Testing a local energy checked on a grid for a sum of exponentials

(a) A particle in three dimensions has H = −∇² + V with V = −20e^(−r) + 4e^(−3r) (ħ²/2m = 1). E₀ is its lowest energy. The ground state has no node, so work among s states. On u = rψ, with u(0) = 0, H acts as −u″ + Vu. Put z = 1 − e^(−r) ∈ (0, 1), so that z′ = 1 − z and V = −16 + 8z + 12z² − 4z³. Let C be the least value of Hξ/ξ at z = 1/4, 1/2 and 3/4, where ξ > 0 stands for u and has −ξ′/ξ = 10z/3 − 2/(3z). Prove or refute the claim E₀ ≥ C.
(b) As in (a), with V = −36e^(−r) + 4e^(−3r) (which becomes −32 + 24z + 12z² − 4z³) and −ξ′/ξ = 11z/2 − 1/z.

Bounds are rounded outwards (lower ones down, upper ones up), and in the proof C is rounded towards E₀. Gaps and percentages come from the rounded numbers as printed.

(a) The local energy is −16 + 8z + 12z² − 4z³ + (2/(3z²) − 2/(3z) + 10/3 − 10z/3) − (4/(9z²) − 40/9 + 100z²/9) = 2/(9z²) − 2/(3z) − 74/9 + 14z/3 + 8z²/9 − 4z³, with the values
  z = 1/4: 32/9 − 8/3 − 74/9 + 7/6 + 1/18 − 1/16 = −889/144
  z = 1/2: 8/9 − 4/3 − 74/9 + 7/3 + 2/9 − 1/2 = −119/18
  z = 3/4: 32/81 − 8/9 − 74/9 + 7/2 + 1/2 − 27/16 = −8299/1296
so C = −119/18 < −6.611. But as z → 1 it tends to 2/9 − 2/3 − 74/9 + 14/3 + 8/9 − 4 = −64/9, which is lower, so Barta's inequality with ξ does not give C.

For real W(r), integrating ‖u′ + Wu‖² by parts gives H = A†A + U, with A = d/dr + W and U = V + W′ − W² (it is enough to treat u that vanish near r = 0). As A†A ≥ 0, E₀ ≥ inf U, and a number lies under U if the difference can be written with no negative term. With W = a/z + bz + kz², U = −(a² + a)/z² + a/z − 2ab + b − 16 + (−2ak − b + 2k + 8)z + (−b² − 2k + 12)z² − (2bk + 4)z³ − k²z⁴, and inf U is largest near a = −0.905, b = 4.54 and k = −1.29. For W = −7/(8z) + 35z/8 − 9z²/8,
  W′ = 7/(8z²) − 7/(8z) + 35/8 − 53z/8 + 9z²/4 and W² = 49/(64z²) − 245/32 + 63z/32 + 1225z²/64 − 315z³/32 + 81z⁴/64
  U = 7/(64z²) − 7/(8z) − 127/32 − 19z/32 − 313z²/64 + 187z³/32 − 81z⁴/64
  z²(U + 37/6) = 7/64 − 7z/8 + 211z²/96 − 19z³/32 − 313z⁴/64 + 187z⁵/32 − 81z⁶/64 = (z − 1/3)²[z(z − 2/3)²(53/16 − 81z/64) + (57/16)(z − 1/2)² + (63/928 − z/288)] + (49/50112)(z − 12/7)² ≥ 0
so E₀ ≥ −37/6 > −6.167. That exceeds C, so the claim is true here.

Upper bound. The mean energy of any trial state is at least E₀. The state u = z e^(−ar) has ⟨zⁿ⁺¹⟩/⟨zⁿ⟩ = (n + 3)/(2a + n + 3), and kinetic energy a(a + 1). So ⟨H⟩ = a(a + 1) − 16 + 24/(2a + 3) + 72/((a + 2)(2a + 3)) − 120/((a + 2)(2a + 3)(2a + 5)), which has a minimum near a = 1.24, and a = 1 gives E₀ ≤ 2 − 16 + 24/5 + 24/5 − 8/7 = −194/35 < −5.542.

A more flexible state does better. Take u = (1 + 5z)φ with φ = z e^(−2r), so that u′/φ = 1/z + 7 − 20z. Averaging over the normalized φ², ⟨zⁿ⁺¹⟩/⟨zⁿ⟩ = (n + 3)/(n + 7), so ⟨1/z²⟩ = 15, ⟨1/z⟩ = 3, ⟨z⟩ = 3/7, ⟨z²⟩ = 3/14, ⟨z³⟩ = 5/42, ⟨z⁴⟩ = 1/14 and ⟨z⁵⟩ = 1/22. Then
  norm = ⟨1 + 10z + 25z²⟩ = 1 + 30/7 + 75/14 = 149/14
  kinetic = ⟨1/z² + 14/z + 9 − 280z + 400z²⟩ = 15 + 42 + 9 − 120 + 600/7 = 222/7
  potential = ⟨−16 − 152z − 308z² + 316z³ + 260z⁴ − 100z⁵⟩ = −16 − 456/7 − 66 + 790/21 + 130/7 − 50/11 = −22060/231
and E₀ ≤ (222/7 − 22060/231)/(149/14) = −29468/4917 < −5.993.

So −6.167 ≤ E₀ ≤ −5.993, a gap of 2.9% of the binding energy. Numerically (uncertified) E₀ ≈ −6.0212. On the same scale the lower bound misses it by 2.4%, and the upper bounds −5.542 and −5.993 by 8.0% and 0.47%. C ≈ −6.6111 lies below the numerical E₀ by 9.8% of that scale.

(b) The local energy is −32 + 24z + 12z² − 4z³ + (1/z² − 1/z + 11/2 − 11z/2) − (1/z² − 11 + 121z²/4) = −1/z − 31/2 + 37z/2 − 73z²/4 − 4z³, with the values
  z = 1/4: −4 − 31/2 + 37/8 − 73/64 − 1/16 = −1029/64
  z = 1/2: −2 − 31/2 + 37/4 − 73/16 − 1/2 = −213/16
  z = 3/4: −4/3 − 31/2 + 111/8 − 657/64 − 27/16 = −2863/192
so C = −1029/64 < −16.078. But at z = 1/10 it is −10 − 31/2 + 37/20 − 73/400 − 1/250 = −47673/2000, which is lower, so Barta's inequality with ξ does not give C.

With W = a/z + bz, U = −(a² + a)/z² + a/z − 2ab + b − 32 + (24 − b)z + (12 − b²)z² − 4z³, and inf U is largest near a = −0.726 and b = 4.73. For W = 71z/15 − 11/(15z),
  W′ = 11/(15z²) − 11/(15z) + 71/15 − 71z/15 and W² = 121/(225z²) − 1562/225 + 5041z²/225
  U = 44/(225z²) − 11/(15z) − 4573/225 + 289z/15 − 2341z²/225 − 4z³
  z²(U + 481/30) = 44/225 − 11z/15 − 1931z²/450 + 289z³/15 − 2341z⁴/225 − 4z⁵ = (z − 1/4)²[(1 − z)(309/100 + 3691z/225 + 4z²) + 221/5760] + (5/384)(z − 1/20)² ≥ 0
so E₀ ≥ −481/30 > −16.034. That exceeds C, so the claim is true here.

Upper bound. The state u = z e^(−ar) has ⟨zⁿ⁺¹⟩/⟨zⁿ⟩ = (n + 3)/(2a + n + 3), and kinetic energy a(a + 1). So ⟨H⟩ = a(a + 1) − 32 + 72/(2a + 3) + 72/((a + 2)(2a + 3)) − 120/((a + 2)(2a + 3)(2a + 5)), which has a minimum near a = 1.78, and a = 2 gives E₀ ≤ 6 − 32 + 72/7 + 18/7 − 10/21 = −286/21 < −13.619.

So −16.034 ≤ E₀ ≤ −13.619, a gap of 17% of the binding energy. Numerically (uncertified) E₀ ≈ −14.3424. On the same scale the lower bound misses it by 12%, and the upper by 5.0%. C ≈ −16.0781 lies below the numerical E₀ by 12% of that scale.